Ground state of 32 particles with the Yukawa repulsion exp(−2r)/r in a 3D harmonic trap

32 identical classical particles move in 3 dimensions, each with the energy U = ρ²/2 at distance ρ from the centre. Each of the 496 pairs adds v = exp(−2r)/r, with r the straight-line distance. Enclose the lowest energy E₀ over all configurations.

Bounds are rounded outwards (lower ones down, upper ones up). Gaps come from the printed bounds, and shares of the gap are rounded so that they add up.

The tangent in r² at r = 1.69 gives v ≥ 0.064267 − 0.015448r² (rounded outwards). As Σ_pairs r² ≤ 32 Σρ², each particle is left with U − 0.494336ρ² ≥ 0, and E₀ ≥ 31.8.

The best of 600 numerical descents (point group C2), with its particles grouped by ρ, and with distances and energies from the unrounded positions:
particles | ρ | nearest r | ΣU | Σv within
6 | 0.66 to 0.7 | 0.948 | 1.3772 | 1.9931
26 | 1.42 to 1.56 | 0.95 to 1.03 | 29.1773 | 8.9700
Pairs between rows add 6.8480. The total, verified and rounded up, gives E₀ ≤ 48.366.

Let K(x, x′) = Σ_m K_m(ρ, ρ′) P_m(cos γ), with Legendre polynomials of the angle γ at the centre. If each K_m is a positive semidefinite form in a few functions of ρ, then Σ_ij K, with i = j included, is a sum of squares. Subtracting it and sharing the one-body terms among the pairs gives E₀ ≥ 496 min [v − 2K(x, x′) + W(x) + W(x′)] with W = [U − K(x, x)]/31. With functions adapted to the trial configuration above, a semidefinite program picks K at sampled positions, and the minimum is then bounded rigorously on small cells, and far out by the growth of U. Its dual, the relaxed optimum, is a pair distribution that no configuration need have. The table gives its (uncertified) particle count and mean ρ in zones cut midway between the rows above. Gaps are relative to 32a|v′(a)| = 13.9, with a = 0.970 the median nearest distance.
functions for m = 0, 1, … | relaxed optimum | lower bound | gap | seconds
3 1 1 1 | 22.43 at 0.92, 9.57 at 1.68 | 36.4 | 86% | 6.7
4 3 2 2 1 1 | 2.66 at 0.25, 29.34 at 1.39 | 46.03 | 17% | 8.1
5 3 3 2 2 2 1 1 | 6.17 at 0.7, 25.83 at 1.48 | 47.718 | 4.7% | 9.0
6 4 4 3 3 2 2 2 1 1 1 | 5.98 at 0.68, 26.02 at 1.49 | 48.194 | 1.2% | 13
7 5 5 4 4 3 3 3 2 2 2 1 1 | 5.89 at 0.68, 26.11 at 1.49 | 48.219 | 1.1% | 16

A harmonic costs nothing on a thin shell where its own sum vanishes. On the trial's largest row, the unrounded angles give Σ_ij P_m(cos γ) = 0.01, 0.01, 0.07, 0.56, 0.5, 0.51, 1.44, 19.25, 126.9, 43.89, 12.7, 4.28 for m = 1 to 12. Of the best kernel's gap of 0.147 (with shares from unrounded values), 27% is the trial's Σ_ij K, led by m = 8 (7%), m = 5 (4%), m = 4 (4%) and m = 7 (4%). Passing from sampled positions to whole cells loses 13%, and the rest is pairs above the minimum.

The number n of particles with ρ < 1.0625 is 6 in the trial and 5.89 in the best kernel's relaxed optimum. Once n is fixed, pairs with two, one or no particles there can have separate minima. For n = 6 a new kernel gives 15 × 0.098334 + 156 × 0.097213 + 325 × 0.097184 ≥ 48.225. One more kernel is made for n = 0 to 5 together and one for n = 7 to 32 together (29 s in all), and each n takes the best bound from any kernel, the earlier ones included:
n | E, at least
0 to 1 | 48.379
2 | 48.354
3 | 48.324
4 | 48.289
5 | 48.248
6 | 48.225
7 | 48.254
8 | 48.294
9 | 48.336
10 to 32 | 48.379
Bounds above 48.366 rule out all but n = 2 to 9 for a ground state. In all, 48.225 ≤ E₀ ≤ 48.366, a gap of 1.0% against the tangent's 119%.